Quantum Max Cut on a 3-regular triangle-free graph with 14 vertices and 21 edges

On 14 qubits, hᵢⱼ = (1 − SWAPᵢⱼ)/2 projects on a singlet. Bound the top eigenvalue λ of Σ hᵢⱼ over the 21 edges 1–2, 1–4, 1–10, 2–3, 2–7, 3–4, 3–13, 4–5, 5–6, 5–12, 6–7, 6–9, 7–8, 8–9, 8–14, 9–10, 10–11, 11–12, 11–14, 12–13, 13–14.

Bounds are rounded outwards (lower ones down, upper ones up). Percentages come from the printed bounds, and the share of λ that the matching achieves is rounded down.

Any state's score bounds λ from below. A maximum cut, {1,3,5,7,9,12,14} | {2,4,6,8,10,11,13}, misses 5–12, 10–11, and scores 19/2 as a product state. Singlets on the matching 1–4, 2–7, 3–13, 5–12, 6–9, 8–14, 10–11 leave 1/4 on the other edges, and score 7 + 14/4 = 10.5.

From above, a star of d edges has Σh ≤ (d+1)/2, so the positive parts of 2⟨h⟩ − 1 form a fractional matching. Its dual, yᵢ + yⱼ ≥ 1 with y = 1/2 on every vertex, gives λ ≤ (21 + 7)/2 = 14.

Squares of Hermitian operators are nonnegative, and expand by h² = h and {hᵢⱼ, hᵢₖ} = (hᵢⱼ + hᵢₖ − hⱼₖ)/2. Images are under (1 6)(2 7)(3 8)(4 9)(5 10)(11 12)(13 14).
  (2 − (h₁,₂ + h₁,₄ + h₁,₁₀))² = 4 − 2(h₁,₂ + h₁,₄ + h₁,₁₀) − 0.5(h₂,₄ + h₂,₁₀ + h₄,₁₀), weight 1, 2 images
  (2 − (h₁,₂ + h₂,₃ + h₂,₇))² = 4 − 2(h₁,₂ + h₂,₃ + h₂,₇) − 0.5(h₁,₃ + h₁,₇ + h₃,₇), weight 1, 2 images
  (2 − (h₂,₃ + h₃,₄ + h₃,₁₃))² = 4 − 2(h₂,₃ + h₃,₄ + h₃,₁₃) − 0.5(h₂,₄ + h₂,₁₃ + h₄,₁₃), weight 1, 2 images
  (2 − (h₁,₄ + h₃,₄ + h₄,₅))² = 4 − 2(h₁,₄ + h₃,₄ + h₄,₅) − 0.5(h₁,₃ + h₁,₅ + h₃,₅), weight 1, 2 images
  (2 − (h₁,₁₀ + h₉,₁₀ + h₁₀,₁₁))² = 4 − 2(h₁,₁₀ + h₉,₁₀ + h₁₀,₁₁) − 0.5(h₁,₉ + h₁,₁₁ + h₉,₁₁), weight 1, 2 images
  (2 − (h₅,₁₂ + h₁₁,₁₂ + h₁₂,₁₃))² = 4 − 2(h₅,₁₂ + h₁₁,₁₂ + h₁₂,₁₃) − 0.5(h₅,₁₁ + h₅,₁₃ + h₁₁,₁₃), weight 1, 2 images
  (2 − (h₃,₁₃ + h₁₂,₁₃ + h₁₃,₁₄))² = 4 − 2(h₃,₁₃ + h₁₂,₁₃ + h₁₃,₁₄) − 0.5(h₃,₁₂ + h₃,₁₄ + h₁₂,₁₄), weight 1, 2 images
The weighted sum is ≥ 0, with constant 2×4 + 2×4 + 2×4 + 2×4 + 2×4 + 2×4 + 2×4 = 56. Dropping non-edges, each coefficient of −h should reach 4:
  1–2, 6–7: 2×2 = 4
  1–4, 6–9: 2×2 = 4
  1–10, 5–6: 2×2 = 4
  2–3, 7–8: 2×2 = 4
  2–7: 2×2 = 4
  3–4, 8–9: 2×2 = 4
  3–13, 8–14: 2×2 = 4
  4–5, 9–10: 2×2 = 4
  5–12, 10–11: 2×2 = 4
  11–12: 2×2 = 4
  11–14, 12–13: 2×2 = 4
  13–14: 2×2 = 4
So λ ≤ 56/4 = 14.

Diagonalization certifies 12.8788 ≤ λ ≤ 12.8789. Measured from the lower end, the stars are 8.7% off and these squares 8.7%. At level k of a hierarchy, a semidefinite program finds the best sum of squares of degree-k polynomials in Paulis or swaps:
  Pauli level 1 (49 moments): λ ≤ 19.2969, 50% off
  swap level 1 (1582 moments, 2 s): λ ≤ 13.3008, 3.3% off
  Pauli level 2 (1582 moments, 3 s): λ ≤ 13.0208, 1.1% off

Uncertified ⟨h⟩ at swap level 1 (in brackets, the top eigenstate), for one edge of each symmetry class: 0.62 (0.61) on 1–2, 0.65 (0.64) on 1–4, 0.66 (0.65) on 1–10, 0.68 (0.71) on 2–3, 0.62 (0.57) on 2–7, 0.63 (0.63) on 3–4, 0.58 (0.46) on 3–13, 0.63 (0.62) on 4–5, 0.59 (0.51) on 5–12, 0.70 (0.76) on 11–12, 0.60 (0.57) on 11–14, 0.71 (0.78) on 13–14.

By the printed squares alone, the matching achieves 10.5/14 ≥ 75.0% of λ.